Weighted Anderson clusters for a spin-(1, ½, ½) Heisenberg strip with three sites, one square and one pendant spin per cell

Each cell n ∈ ℤ has spins aₙ, bₙ and cₙ of lengths 1, ½ and ½ (ħ = 1), and

H = Σₙ [aₙ·bₙ + aₙ·bₙ₊₁ + bₙ·aₙ₊₁ + bₙ·cₙ].

Bound the ground-state energy per cell, e, by sharing each coupling among its copies in a finite cluster, equally and then optimally.

Gaps and percentage ranges come from the printed, rounded bounds, and the ranges are rounded outwards (lower ends down, upper ends up).

If the translates of K add up to H, then e is at least K's lowest level. All bounds are verified and rounded outwards. On the consecutive sites a₁, b₁, c₁, a₂, b₂ (written a₁…b₂), equal shares give

K = (1/2) (a₁·b₁ + a₂·b₂) + a₁·b₂ + b₁·a₂ + b₁·c₁.

The sectors of K begin at −2.149 for total spin ½ (6 multiplets), −2.5994 for 3/2 (7), −0.819 for 5/2 (4) and 1.75 for 7/2 (1). The lowest is a root of 64λ⁴ + 192λ³ + 44λ² − 60λ − 3. So e ≥ −2.600.

On a₁…a₃, equal shares give

K = (1/2) (a₁·b₁ + a₂·b₂ + b₁·a₂ + b₂·a₃ + b₁·c₁ + b₂·c₂) + a₁·b₂.

The lowest sectors of K begin at −1.768 for total spin 0 (13 multiplets), −1.957 for 1 (30), −2.161 for 2 (29) and −2.345 for 3 (17). So e ≥ −2.345.

The lowest multiplet has ⟨a₁·b₁⟩ = −0.66 and ⟨a₂·b₂⟩ = −0.56; ⟨b₁·a₂⟩ = −0.71 and ⟨b₂·a₃⟩ = −0.55; ⟨b₁·c₁⟩ = −0.36 and ⟨b₂·c₂⟩ = −0.27. To first order, moving part of a positive coupling to a copy with a higher mean raises the level. Optimizing and rounding gives

K = a₂·b₂ + a₁·b₂ + b₂·a₃ + b₂·c₂.

The lowest sectors of K begin at −1.750 for total spin 1, −2.25 for 2, −2.25 for 3 and −2.25 for 4. So e ≥ −2.25. These shares leave b₁ and c₁ out altogether.

Matrix-product states of bond dimension χ give e ≤ −2.072 (χ = 2), −2.196 (χ = 4) and −2.199 (χ = 8 to 48). For 9 of the 17 clusters tried, picked by their results, the table has the lower bound with equal shares, that level's total spin, and the bound with optimized shares. A gap is the distance to −2.199 as a fraction of |e| ≈ 2.199.

cluster | spins | states | equal shares | total spin | gap | optimized | gap | time
a₁…b₂ | 5 | 72 | −2.600 | 3/2 | 18% | −2.599 | 18% | 0.02 s
a₁…c₂ | 6 | 144 | −2.533 | 2 | 15% | −2.533 | 15% | 0.02 s
a₁…a₃ | 7 | 432 | −2.345 | 3 | 6.6% | −2.250 | 2.3% | 0.1 s
b₁…c₃ | 8 | 576 | −2.520 | 2 | 15% | −2.500 | 14% | 0.1 s
a₁…b₃ | 8 | 864 | −2.375 | 5/2 | 8.0% | −2.250 | 2.3% | 0.1 s
c₁…a₄ | 8 | 864 | −2.345 | degenerate | 6.6% | −2.250 | 2.3% | 0.1 s
a₁…c₃ | 9 | 1728 | −2.342 | 3 | 6.5% | −2.249 | 2.3% | 0.3 s
a₁…a₄ | 10 | 5184 | −2.278 | 4 | 3.6% | −2.234 | 1.6% | 0.5 s
a₁…b₄ | 11 | 10368 | −2.315 | 7/2 | 5.3% | −2.233 | 1.5% | 2 s

So −2.233 ≤ e ≤ −2.199. The lower bound comes from the row a₁…b₄, whose shares are listed below. Optimized, a₁…a₃ already beats the −2.278 of ten spins with equal shares. The cluster b₁…c₃, which cuts a₁·b₁, a₀·b₁, a₁·b₂ on the left and a₃·b₄, b₃·a₄ on the right, leaves an optimized gap of 0.301, which is 5.9 times the 0.051 of a₁…b₃, which cuts a₀·b₁, b₀·a₁ on the left and a₃·b₄, b₃·a₄, b₃·c₃ on the right. On a₁…c₃ optimizing gains 0.093. With the rest kept equal, reweighting aₙ·bₙ alone recovers 8% of the unrounded gain; aₙ·bₙ₊₁ alone, 2%; bₙ·aₙ₊₁ alone, 2%; bₙ·cₙ alone, 2% (separate gains need not add up).

On a₁…b₄, the rounded shares below, listed from left to right, prove e ≥ −2.233. At the optimum, some state of the lowest level gives all copies of a term one mean. The means are uncertified.

term | copies' means at equal shares | new shares | common mean at the optimum | trial state
aₙ·bₙ | −0.63, −0.56, −0.56, −0.70 | 0.03, 0.47, 0.49, 0.01 | −0.630 | −0.634
aₙ·bₙ₊₁ | −0.67, −0.62, −0.78 | 0.46, 0.5, 0.04 | −0.640 | −0.615
bₙ·aₙ₊₁ | −0.70, −0.61, −0.67 | 0.06, 0.48, 0.46 | −0.634 | −0.615
bₙ·cₙ | −0.39, −0.34, −0.34 | 0.03, 0.48, 0.49 | −0.328 | −0.335

The classical energy is −1.75, so fluctuations deepen it by 25.6 to 27.6%. Linear spin-wave theory gives −2.1888, above [−2.233, −2.199].

With coupling J on bₙ·cₙ, the cluster a₁…a₃ has these rounded best shares. The upper bounds use χ ≤ 16.

J | equal-share bound | shares of aₙ·bₙ | bₙ·aₙ₊₁ | bₙ·cₙ | e ≥ | e ≤
0.25 | −2.155 | 0, 1 | 0, 1 | 0, 0.25 | −2.050 | −1.992
0.5 | −2.208 | 0, 1 | 0, 1 | 0, 0.5 | −2.108 | −2.051
1.5 | −2.522 | 0, 1 | 0, 1 | 0, 1.5 | −2.428 | −2.384
2 | −2.732 | 0, 1 | 0, 1 | 0, 2 | −2.638 | −2.602